Nucleation of superconductivity at a surface in a stepped magnetic field

The linearized Ginzburg–Landau operator H = −∂²/∂x² + (−i∂/∂y − A(x))² acts in the continuum half-plane, with ∂ψ/∂x = 0 at x = 0. The field B = A′ is 0 for 0 < x < 1.5 and 1 for x > 1.5, and A(0) = 0. Enclose E, the bottom of the spectrum.

Bounds are rounded outwards (lower ones down, upper ones up), and the least values of G and the parabolas' minima are rounded down. Gaps come from the printed numbers.

Here A = 0 and x − 1.5 in turn. For ψ = e^(iky)f(x), the potential for f is (A − k)², with lowest level E(k).

From above, take f = 63 − 4x − 4x² on 0 < x < 3.5, and 0 elsewhere.
x | ∫f² | ∫f′² | ∫Af² | ∫A²f²
0 to 1.5 | 49023/10 | 168 | 0 | 0
1.5 to 3.5 | 27136/15 | 3584/3 | 14848/15 | 88064/105
The best k is ⟨A⟩ ≈ 0.1475, with energy 0.2030 + 0.1250 − 0.0218, so E ≤ 0.307.

At k = 0.1, for any continuous F, expanding ∫(f′ + Ff)² ≥ 0 bounds E(k) by the least of G = F′ − F² + (A − 0.1)².
x | F | G | least
0 to 0.25 | 0.24x | 0.25 − 0.0576x² | 0.246
0.25 to 0.5 | 0.24x | 0.25 − 0.0576x² | 0.235
0.5 to 0.75 | −0.02 + 0.28x | 0.2896 + 0.0112x − 0.0784x² | 0.253
0.75 to 1 | −0.02 + 0.28x | 0.2896 + 0.0112x − 0.0784x² | 0.222
1 to 1.25 | −0.1 + 0.36x | 0.36 + 0.072x − 0.1296x² | 0.247
1.25 to 1.5 | −0.2 + 0.44x | 0.41 + 0.176x − 0.1936x² | 0.238
1.5 to 1.75 | −0.38 + 0.56x | 2.9756 − 2.7744x + 0.6864x² | 0.222
1.75 to 2 | −0.52 + 0.64x | 2.9296 − 2.5344x + 0.5904x² | 0.222
2 to 2.25 | −0.6 + 0.68x | 2.88 − 2.384x + 0.5376x² | 0.237
2.25 to 2.5 | −0.6 + 0.68x | 2.88 − 2.384x + 0.5376x² | 0.237
above 2.5 | −1.15 + 0.9x | 2.1375 − 1.13x + 0.19x² | 0.457
The boundary term has the right sign, as F(0) = 0 ≥ 0, so E(0.1) ≥ 0.222, against an uncertified estimate of 0.265.

Outside −2.5 ≤ k ≤ 2.5, |A − k| ≥ 2.5 for 0 ≤ x ≤ 1.5. Any zero of A − k then has 2.5 magnetic lengths of uniform field on each side. Cut out with Neumann ends, that oscillator starts above 0.98|B|, and the potential is higher everywhere else, so E(k) ≥ 0.98. In between, E(k) − k² is a minimum of functions linear in k, so it's concave and lies above its chords. Fine step potentials bound E(k) at each node:
k | E(k) ≥ | parabola below E back to the last node (rounded) | its minimum
−2.5 | 6.720 | – | –
−0.4 | 0.491 | k² − 0.0662k + 0.3045 | 0.491 at −0.4
0.1 | 0.264 | k² − 0.1540k + 0.2694 | 0.263 at 0.08
0.3 | 0.297 | k² − 0.2350k + 0.2775 | 0.263 at 0.12
1 | 0.773 | k² − 0.6200k + 0.3930 | 0.296 at 0.31
2.5 | 0.999 | k² − 3.3493k + 3.1223 | 0.317 at 1.67
The weakest stretch, −0.4 to 0.1, gives E ≥ 0.263.

Finite elements at k = 0.102 give E ≤ 0.264577. Adding nodes where the bound is weakest, with each E(k) bounded to five places:
nodes | weakest k | lower | gap/max abs(B) | seconds
2 | 0.57 | −2.8 | 3.1 | 0.5
4 | 0.27 | 0.236 | 0.029 | 0.8
7 | 0.12 | 0.26424 | 3.4e-4 | 1
8 | 0.10 | 0.264539 | 3.8e-5 | 2
With 8 nodes, the parabolas stay above the unrounded upper bound outside [0, 0.14], so any minimizing k lies there.

At k = 0.102, ⟨x⟩ ≈ 0.95, ⟨(A − k)²⟩ ≈ 0.0719 and E″ ≈ 1.7, and the regions hold 0.7885 and 0.2115 of the state (uncertified). The band dips at least 0.735 below the bulk Landau level 1.